Nucleation of superconductivity in a film in a reversing magnetic field

The linearized Ginzburg–Landau operator H = −∂²/∂x² + (−i∂/∂y − A(x))² + V(x) acts in the continuum strip, with ψ = 0 at x = 0 and ∂ψ/∂x = 0 at x = 1.5. The field B = A′ is 2 for 0 < x < 0.5 and −0.5 for 0.5 < x < 1.5, and A(0) = 0. V is −0.5 for 0.5 < x < 1.5, and otherwise 0. Enclose E, the bottom of the spectrum.

Bounds are rounded outwards (lower ones down, upper ones up), and the parabolas' minima are rounded down. Gaps come from the printed numbers.

Here A = 2x and −½x + 1.25 in turn. For ψ = e^(iky)f(x), the potential for f is (A − k)² + V, with lowest level E(k).

From above, take f = 4x − x² on 0 < x < 1.5.
x | ∫f² | ∫f′² | ∫Af² | ∫A²f²
0 to 0.5 | 263/480 | 37/6 | 389/960 | 1079/3360
0.5 to 1.5 | 2123/240 | 13/3 | 1971/320 | 9957/2240
The best k is ⟨A⟩ ≈ 0.698825, with energy 1.1178 + 0.5074 − 0.4884 − 0.4708 (the last from V), so E ≤ 0.666.

A ranges from 0 to 1, and beyond those k the potential only rises. In between, E(k) − k² is a minimum of functions linear in k, so it's concave and lies above its chords. Fine step potentials bound E(k) at each node:
k | E(k) ≥ | parabola below E back to the last node (rounded) | its minimum
0 | 1.135 | – | –
1 | 0.730 | k² − 1.4050k + 1.1350 | 0.641 at 0.70
The weakest stretch, 0 to 1, gives E ≥ 0.641.

Finite elements at k = 0.703 give E ≤ 0.643359. Adding nodes where the bound is weakest, with each E(k) bounded to five places:
nodes | weakest k | lower | gap/max abs(B) | seconds
2 | 0.70 | 0.6421 | 6.3e-4 | 0.04
3 | 0.70 | 0.643332 | 1.4e-5 | 0.06
With 3 nodes, the parabolas stay above the unrounded upper bound outside [0, 1], so any minimizing k lies there.

At k = 0.703, ⟨x⟩ ≈ 1.06, ⟨(A − k)²⟩ ≈ 0.0186 and E″ ≈ 2.0, and the regions hold 0.0543 and 0.9457 of the state (uncertified).